Sturmian bounds for H₈⁷⁺ as a square with spokes

Nuclei 1–4 (charge 1) are at height z = 0, 1.05 from the z axis, at azimuths 0°, 90°, 180° and 270°; nuclei 5–8 (charge 1) are at height z = 0, 2.25 from the z axis, at azimuths 0°, 90°, 180° and 270°. They are held fixed. An electron in ℝ³, at distances r₁, …, r₈ from them, has H = −½Δ − 1/r₁ − … − 1/r₈ in atomic units. We enclose its ground energy E.

Bounds are rounded outwards (lower ones down, upper ones up), and the ratios Mv/v up for E's lower bound and down for its upper one. Gaps and percentages of −E come from the printed bounds.

The point group D₄h makes the sites within {1–4} and {5–8} equivalent. The table gives the distances Rᵢⱼ, the potential of the other charges Zⱼ, and ⟨H⟩ (rounded up) in each nucleus's own 1s orbital. Distances, overlaps and matrices are shown rounded, but used unrounded.
site | to 1 | to 2 | to 3 | to 4 | to 5 | to 6 | to 7 | to 8 | Σ Zⱼ/Rᵢⱼ | 1s energy
1 | 0 | 1.48 | 2.1 | 1.48 | 1.2 | 2.48 | 3.3 | 2.48 | 3.76 | −3.88
5 | 1.2 | 2.48 | 3.3 | 2.48 | 0 | 3.18 | 4.5 | 3.18 | 2.79 | −3.10
Site 1 gives E ≤ −3.88, and merging all 8 units of charge gives E ≥ −32.

In the inner product of −½Δ + k²/2, k/rᵢ = Σₙ Pᵢₙ/n, where Pᵢₙ projects on the n² Sturmians of shell n about site i (hydrogen orbitals, all with exponent k). So H ≥ −k²/2 exactly when K = Σ ZᵢPᵢₙ/n is at most k (Birman–Schwinger). Past shell N, replacing 1/n by 1/(N+1) raises K and gives a lower bound on E, while replacing it by 0 gives an upper bound. As Σₙ Pᵢₙ = 1, either leaves a finite matrix.

For N = 1, K ≤ 4 + ½Σ ZᵢPᵢ₁, and that sum's nonzero eigenvalues are those of Mᵢⱼ = S(Rᵢⱼ)Zⱼ, with the overlap S(R) = (1+kR)e^(−kR). For a positive v, the top one lies between the least and greatest (Mv)ᵢ/vᵢ (Collatz–Wielandt). At k = 4.6, S(1.2) = 0.026, S(1.48) = 0.0085, S(2.1) = 0.00068 and the rest are under 0.0005. Here are M, with its columns summed over equivalent sites, and a v:
M | 1–4 | 5–8 | v | Mv/v
1 | 1.018 | 0.026 | 1 | 1.044
5 | 0.026 | 1.000 | 1 | 1.027
So K ≤ 4 + 1.044/2 ≤ 4.6, and E ≥ −10.58.
For the upper bound, K ≥ Σ ZᵢPᵢ₁. At k = 1.83, S(1.2) = 0.356, S(1.48) = 0.246, S(2.1) = 0.104, S(2.48) = 0.059, S(3.18) = 0.020, S(3.3) = 0.017 and S(4.5) = 0.0024. Here are M, with its columns summed over equivalent sites, and a v:
M | 1–4 | 5–8 | v | Mv/v
1 | 1.595 | 0.490 | 2 | 1.839
5 | 0.490 | 1.043 | 1 | 2.023
So K reaches 1.839 ≥ 1.83, and E ≤ −1.67445.

For N = 2, K ≤ 8/3 + Σ Zᵢ(2Pᵢ₁/3 + Pᵢ₂/6). The ground state is positive, hence symmetric, which leaves 6 functions: the 1s, the 2s and the 2p that points away from the centroid, each summed over equivalent sites and divided by the root of their number. With w = kR, overlaps along a bond are e^(−w) times −2w²/3 (1s, 2s), 1+w−2w²/3+w³/3 (2s, 2s), 2w(1+w)/3 (1s, facing 2p), w(1+w−w²)/3 (2s, facing 2p), 1+w−w³/3 (parallel 2pσ) and 1+w+w²/3 (2pπ). At k = 3.5, let G be the Gram matrix, and d be 3.5 − 8/3 divided by 2Zᵢ/3 or Zᵢ/6. Then G ≤ diag(d) proves K ≤ k.
G | 1s on 1–4 | 2s on 1–4 | 2p on 1–4 | 1s on 5–8 | 2s on 5–8 | 2p on 5–8 | d
1s on 1–4 | 1.074 | −0.222 | −0.194 | 0.081 | −0.194 | −0.236 | 1.25
2s on 1–4 | −0.222 | 1.454 | 0.354 | −0.194 | 0.336 | 0.324 | 5
2p on 1–4 | −0.194 | 0.354 | 1.388 | 0.209 | −0.230 | −0.256 | 5
1s on 5–8 | 0.081 | −0.194 | 0.209 | 1.000 | −0.002 | −0.002 | 1.25
2s on 5–8 | −0.194 | 0.336 | −0.230 | −0.002 | 1.012 | 0.009 | 5
2p on 5–8 | −0.236 | 0.324 | −0.256 | −0.002 | 0.009 | 1.007 | 5
diag(d) − G has the positive pivots 0.176, 3.26, 3.29, 0.184, 3.56 and 3.33, so E ≥ −6.125.

More shells, with k tuned, give these bounds in interval arithmetic. Only functions invariant under D₄h are needed, as the ground state is positive.
N | functions | tail 8/(N+1) | lower | upper | gap/(−E) | time
1 | 2 | 4 | −10.3 | −1.7 | 192% | 10 ms
2 | 6 | 8/3 | −5.99 | −2.60 | 76% | 10 ms
3 | 14 | 2 | −4.88 | −3.41 | 33% | 10 ms
4 | 26 | 8/5 | −4.61 | −3.96 | 15% | 10 ms
6 | 68 | 8/7 | −4.502 | −4.411 | 2.0% | 20 ms
8 | 140 | 8/9 | −4.488 | −4.460 | 0.63% | 30 ms
12 | 406 | 8/13 | −4.4817 | −4.4746 | 0.16% | 0.2 s
16 | 888 | 8/17 | −4.4803 | −4.4772 | 0.069% | 1.6 s
20 | 1650 | 8/21 | −4.4798 | −4.4781 | 0.038% | 4.3 s
From N = 12 to 20 the gap falls like N^−2.8. The upper bound passes site 1's −3.88 by N = 4. An uncertified Ritz calculation in 380 Gaussians gives −4.4791.

A cut only misprices the weight beyond it. Here, uncertified, are the N = 20 trial state's weights ⟨Pᵢₙ⟩ in percent, the Gaussians' ⟨1/rᵢ⟩ = −∂E/∂Zᵢ, and the same derivative of the N = 2 lower bound.
site | n=1 | 2 | 3 | 4 | 5 | 6 | n>6 | ⟨1/rᵢ⟩ | at N=2
1 | 19.5 | 28.8 | 29.2 | 16.2 | 3.8 | 0.9 | 1.6 | 0.874 | 1.44
5 | 1.6 | 6.8 | 18.4 | 27.8 | 24.5 | 12.8 | 8.1 | 0.467 | 1.14
So ⟨−½Δ⟩ ≈ −4.479 + 4×0.874 + 4×0.467 ≈ 0.89. Cutting only some sites from 16 shells to 2 drops the lower bound from −4.481 to −5.340 for {5–8} (19% of −E) and −4.717 for {1–4} (5.3%).

Changing the charge of {5–8}, at N = 16:
charge | E
0.25 | [−3.0959, −3.0941]
0.5 | [−3.5544, −3.5522]
0.75 | [−4.0156, −4.0130]
1 | [−4.4803, −4.4772]
1.25 | [−4.9498, −4.9459]
1.5 | [−5.4263, −5.4210]
E is concave in it, with slope −4⟨1/r₅⟩. So the chords from 1 to 0.75 and 1.25 prove 0.46 ≤ ⟨1/r₅⟩ ≤ 0.473.